Ground-state phase diagram of the Ising model on the rectangular lattice

The infinite rectangular lattice consists of the integer points (x, y), with metric R² = x² + 2y². Each site has a spin σ = ±1, and H = Σ J σᵢσⱼ, counting each pair once, with couplings labelled by symmetry class.

class | R² | example | pairs per site
1 | 1 | (0,0) to (1,0) | 1
2 | 2 | (0,0) to (0,1) | 1
7′ | 9 | (0,0) to (3,0) | 1

Bound the ground-state energy per site, E₀, for all real J₁, J₂ and J₇′.

With spatial averages C = ⟨σᵢσⱼ⟩, the energy per site is E = J₁C₁ + J₂C₂ + J₇′C₇′. An inequality that holds in every state of a small cluster can be averaged over all the cluster's symmetry images. That makes it a linear constraint on these moments in any configuration, periodic or not. Below, a, b, c, … are the values on a cluster's sites, in order, and brackets give the classes of their pairs.

On the straight row a (2,0), b (1,0), c (0,0), d (−1,0) [ab, bc, cd in class 1; da in 7′], one of a = b, b = c, c = d, d ≠ a must fail. Their failure rates obey 3(1 − C₁)/2 + (1 + C₇′)/2 ≥ 1, or L₁ = 2 − 3C₁ + C₇′ ≥ 0.
On the straight row a (2,0), b (−1,0), c (0,0), d (1,0) [bc, cd, da in 1; ab in 7′], one of a = b, b ≠ c, c ≠ d, d ≠ a must fail. Their failure rates obey (1 − C₇′)/2 + 3(1 + C₁)/2 ≥ 1, or L₂ = 2 + 3C₁ − C₇′ ≥ 0.

These, with the obvious 1 + C₂ ≥ 0, 1 − C₂ ≥ 0, 1 + C₇′ ≥ 0 and 1 − C₇′ ≥ 0, enclose a polytope with 8 vertices. As E is linear, its least value at a vertex bounds E₀ from below.

vertex | k with Lₖ = 0 | C₁ | C₂ | C₇′ | E
I | 1 | 1 | 1 | 1 | J₁ + J₂ + J₇′
II | 1 | 1 | −1 | 1 | J₁ − J₂ + J₇′
III | 2 | −1 | 1 | −1 | J₂ − J₁ − J₇′
IV | 2 | −1 | −1 | −1 | −J₁ − J₂ − J₇′
V | 2 | −1/3 | 1 | 1 | (3J₂ + 3J₇′ − J₁)/3
VI | 1 | 1/3 | 1 | −1 | (J₁ + 3J₂ − 3J₇′)/3
VII | 1 | 1/3 | −1 | −1 | (J₁ − 3J₂ − 3J₇′)/3
VIII | 2 | −1/3 | −1 | 1 | (3J₇′ − J₁ − 3J₂)/3

Periodic structures realize these:
I: σ = +1 everywhere.
II: σ = −1 only where y ≡ 0 mod 2 (2-site cell).
III: σ = −1 only where x ≡ 0 mod 2 (2-site cell).
IV: σ = −1 only where x + y ≡ 0 mod 2 (2-site cell).
V: σ = −1 only where x ≡ 0 mod 3 (3-site cell).
VI: σ = −1 only where x ≡ 0, 1, 2 mod 6 (6-site cell).
VII: σ = −1 only where x + 3y ≡ 0, 1, 2 mod 6 (6-site cell).
VIII: σ = −1 only where 2x + 3y ≡ 0, 1, 2 mod 6 (6-site cell).

As all 8 are realized, the bound is always exact. A realized vertex is a ground state wherever no adjacent vertex (in brackets) is lower, for example:
II: J₂ ≥ 0 (I), J₁ + 3J₇′ ≤ 0 (VII), J₁ ≤ 0 (VIII).
III: J₂ ≤ 0 (IV), J₁ + 3J₇′ ≥ 0 (V), J₁ ≥ 0 (VI).
IV: J₂ ≥ 0 (III), J₁ ≥ 0 (VII), J₁ + 3J₇′ ≥ 0 (VIII).
V: J₁ ≥ 0 (I), J₁ + 3J₇′ ≤ 0 (III), J₂ ≤ 0 (VIII).
VI: J₁ + 3J₇′ ≥ 0 (I), J₁ ≤ 0 (III), J₂ ≤ 0 (VII).
VII: J₁ + 3J₇′ ≥ 0 (II), J₁ ≤ 0 (IV), J₂ ≥ 0 (VI).
VIII: J₁ ≥ 0 (II), J₁ + 3J₇′ ≤ 0 (IV), J₂ ≥ 0 (V).

The last table starts from the box in which each moment has its own range, and admits the Lₖ by cluster size. It counts the region's vertices and those that a structure realizes. The searches whose results were kept took under 0.01 s, with candidate clusters and inequalities already listed.

inequalities | vertices | realized | relative volume
none | 8 | 4 | 1.50
up to 4 sites | 8 | 8 | 1.00